Young-diagram inequalities for an SU(3) strip with five sites, two triangles and two pendant sites per cell

For each n ∈ ℤ, the sites aₙ, bₙ, cₙ, dₙ and fₙ have three states (colours), P swaps two sites, and

H = Σₙ [2 [P(aₙ, bₙ) + P(cₙ, dₙ) + P(bₙ, cₙ)] + P(bₙ, fₙ) + P(cₙ, fₙ) + P(fₙ, bₙ₊₁) + P(fₙ, cₙ₊₁)].

Bound the ground-state energy per cell, e, in exact rationals.

Bounds and percentage ranges are rounded outwards (lower ends down, upper ends up), but values after ≈ are rounded to the nearest. The gap and percentages come from the printed bounds.

Averaged over n, let x = ⟨P(aₙ, bₙ) + P(cₙ, dₙ)⟩/2, y = ⟨P(bₙ, cₙ)⟩ and z = ⟨P(bₙ, fₙ) + P(cₙ, fₙ) + P(fₙ, bₙ₊₁) + P(fₙ, cₙ₊₁)⟩/4, so that e = 4x + 2y + 4z. A block here is two groups of sites, with one coupling inside each and one between them. The sum P(A) of all swaps in a group equals Σ(column − row) over the boxes of its Young diagram, which has at most three rows and is written by row lengths. The swaps across are P(A; B) = P(A ∪ B) − P(A) − P(B), and α⊗β → γ gives the diagrams of A, B and A ∪ B. A block's lowest level, averaged over its images under the lattice's symmetries, is a linear inequality on the means, and a linear program combines these.

Single bonds give x ≥ −1, y ≥ −1 and z ≥ −1, so e ≥ −4 − 2 − 4 = −10. Such blocks of three gain nothing in x, y and z alone.

Blocks of four sites:
- P(b₁, d₁, f₁; c₁) is least for [21]⊗[1] → [211], at −2 − 0 = −2, so x + y + z ≥ −2 (the last optimum had −3).
- P(f₁, f₂; b₂, c₂) is least for [11]⊗[2] → [211], at −2 + 1 − 1 = −2, tied with [2]⊗[11] → [211] and [2]⊗[2] → [22], so z ≥ −1/2 (was −1).
Then e = 2x + 2(x + y + z) + 2z ≥ −2 − 4 − 1 = −7. An optimal point is x = −1, y = −1/2, z = −1/2.

Blocks of five sites:
- P(f₁, a₂, c₂, f₂; b₂) is least for [22]⊗[1] → [221], at −2 − 0 = −2, tied with [31]⊗[1] → [311], so x + y + 2z ≥ −2 (was −5/2).
Then e = 2x + 2(x + y + 2z) ≥ −2 − 4 = −6. An optimal point is x = −1, y = −1, z = 0. Such blocks of six gain nothing in x, y and z alone.

Bring in the uncoupled p = ⟨P(aₙ, fₙ) + P(dₙ, fₙ) + P(fₙ, aₙ₊₁) + P(fₙ, dₙ₊₁)⟩/4, q = ⟨P(aₙ, cₙ) + P(bₙ, dₙ)⟩/2, r = ⟨P(aₙ, dₙ)⟩ and t = ⟨P(fₙ, fₙ₊₁)⟩, which must cancel in the end:
- 4P(f₁, a₂, d₂, f₂; b₂, c₂) + P(f₁, a₂, d₂, f₂) + 7P(b₂, c₂) is least for [211]⊗[11] → [222], at 4(−3 + 2 + 1) + (−2) + 7×(−1) = −9, tied with [22]⊗[2] → [222], [31]⊗[11] → [321] and [4]⊗[11] → [411], so 8x + 7y + 16z + 4p + 8q + r + t ≥ −9.
- 3P(a₂, c₂, f₂; f₁, b₂) + P(a₂, c₂, f₂) + 3P(f₁, b₂) is least for [21]⊗[11] → [221], at 3(−2 − 0 + 1) + 0 + 3×(−1) = −6, tied with [21]⊗[2] → [221] and [3]⊗[11] → [311], so 3x + 3y + 10z + 4p + q + 3t ≥ −6.
- 2P(a₁, c₁; b₁) − P(a₁, c₁) is least for [11]⊗[1] → [111], at 2(−3 + 1) − (−1) = −3, tied with [2]⊗[1] → [21], so 2x + 2y − q ≥ −3.
- 3P(f₁, a₂, f₂; b₂) − P(f₁, a₂, f₂) is least for [21]⊗[1] → [211], at 3(−2 − 0) − 0 = −6, tied with [3]⊗[1] → [31], so 3x + 6z − 2p − t ≥ −6.
- −2P(a₁, b₁; d₁) + P(a₁, b₁) is least for [11]⊗[1] → [21], at −2(0 + 1) + (−1) = −3, tied with [2]⊗[1] → [3], so x − 2q − 2r ≥ −3.
- P(b₁, c₁, d₁, b₂, c₂; f₁) is least for [32]⊗[1] → [321], at 0 − 2 = −2, tied with [41]⊗[1] → [411], so 4z + p ≥ −2.
Then e = (317/343)x + (26/343)(8x + 7y + 16z + 4p + 8q + r + t) + (4/49)(3x + 3y + 10z + 4p + q + 3t) + (30/49)(2x + 2y − q) + (110/343)(3x + 6z − 2p − t) + (13/343)(x − 2q − 2r) + (4/343)(4z + p) ≥ −317/343 − 234/343 − 24/49 − 90/49 − 660/343 − 39/343 − 8/343 = −2056/343 ≈ −5.9942. An optimal point is x = −1, y = −25/343, z = −317/686, p = −52/343, q = 293/343, r = 50/343, t = 26/49.

All two-group blocks of up to six among seven consecutive sites (ordered a₁, b₁, c₁, d₁, f₁, a₂, …), with 14 unknowns, stay at −2056/343. The uncoupled p, q, r and t were picked with hindsight, by trying subsets of the means in this program's certificate.

From above, take products of antisymmetrized blocks. A swap is −1 inside one, and between blocks its mean is the chance of equal colours. Periods of 1 and 2 cells were searched.
- Single sites, repeated every cell: give colour 1 to a₁, c₁, colour 2 to b₁, d₁ and colour 3 to f₁. Then x = 0, y = 0 and z = 0, so e ≤ 0.
- Pairs, repeated every cell: antisymmetrize a₁b₁ in colours {1, 2} and c₁d₁ in colours {1, 2}; give colour 3 to f₁. Then x = −1, y = 1/2 and z = 0, so e ≤ −3.
- Up to three sites, repeated every two cells: antisymmetrize a₁b₁ in colours {1, 2}, c₁d₁ in colours {1, 3}, f₁a₂b₂ in a singlet and c₂d₂f₂ in a singlet. Then x = −1, y = (1/4 + 1/3)/2 = 7/24 and z = (6×1/3 − 2×1)/8 = 0, so e ≤ −41/12 ≈ −3.4167.

Numerically, weighted clusters of 9 sites certify e ≥ −5.043 (0.5 s for the best cluster tried), and a matrix-product state of bond dimension 32 certifies e ≤ −4.748 (2 s). The gap between the rational bounds −2056/343 and −41/12 is 2.58, about 32% of the best upper bound's depth below the infinite-temperature energy of 10/3. By the numerical bounds, the rational lower bound's own error is 36 to 49% of that gap.

The matrix-product state has x = −0.7836, y = −0.3735, z = −0.2167, p = 0.1277, q = 0.4036, r = 0.3563 and t = 0.7115 (uncertified). Its excess over −2056/343 is the sum of each inequality's slack times its multiplier:

inequality | slack | multiplier | product
x ≥ −1 | 0.2164 | 317/343 | 0.2000
8x + 7y + 16z + 4p + 8q + r + t ≥ −9 | 1.4569 | 26/343 | 0.1104
3x + 3y + 10z + 4p + q + 3t ≥ −6 | 3.4106 | 4/49 | 0.2784
2x + 2y − q ≥ −3 | 0.2822 | 30/49 | 0.1728
3x + 6z − 2p − t ≥ −6 | 1.3821 | 110/343 | 0.4432
x − 2q − 2r ≥ −3 | 0.6966 | 13/343 | 0.0264
4z + p ≥ −2 | 1.2609 | 4/343 | 0.0147

These products, from the rounded means, add up to 1.2459.

With coupling J on the z bonds, e = 4x + 2y + 4Jz. Leaving out the uncoupled pairs, the inequalities above give:

J | optimal x, y, z | e ≥
0 to 1 | −1, −1, 0 | −6
1 to 8 | −1, 0, −1/2 | −4 − 2J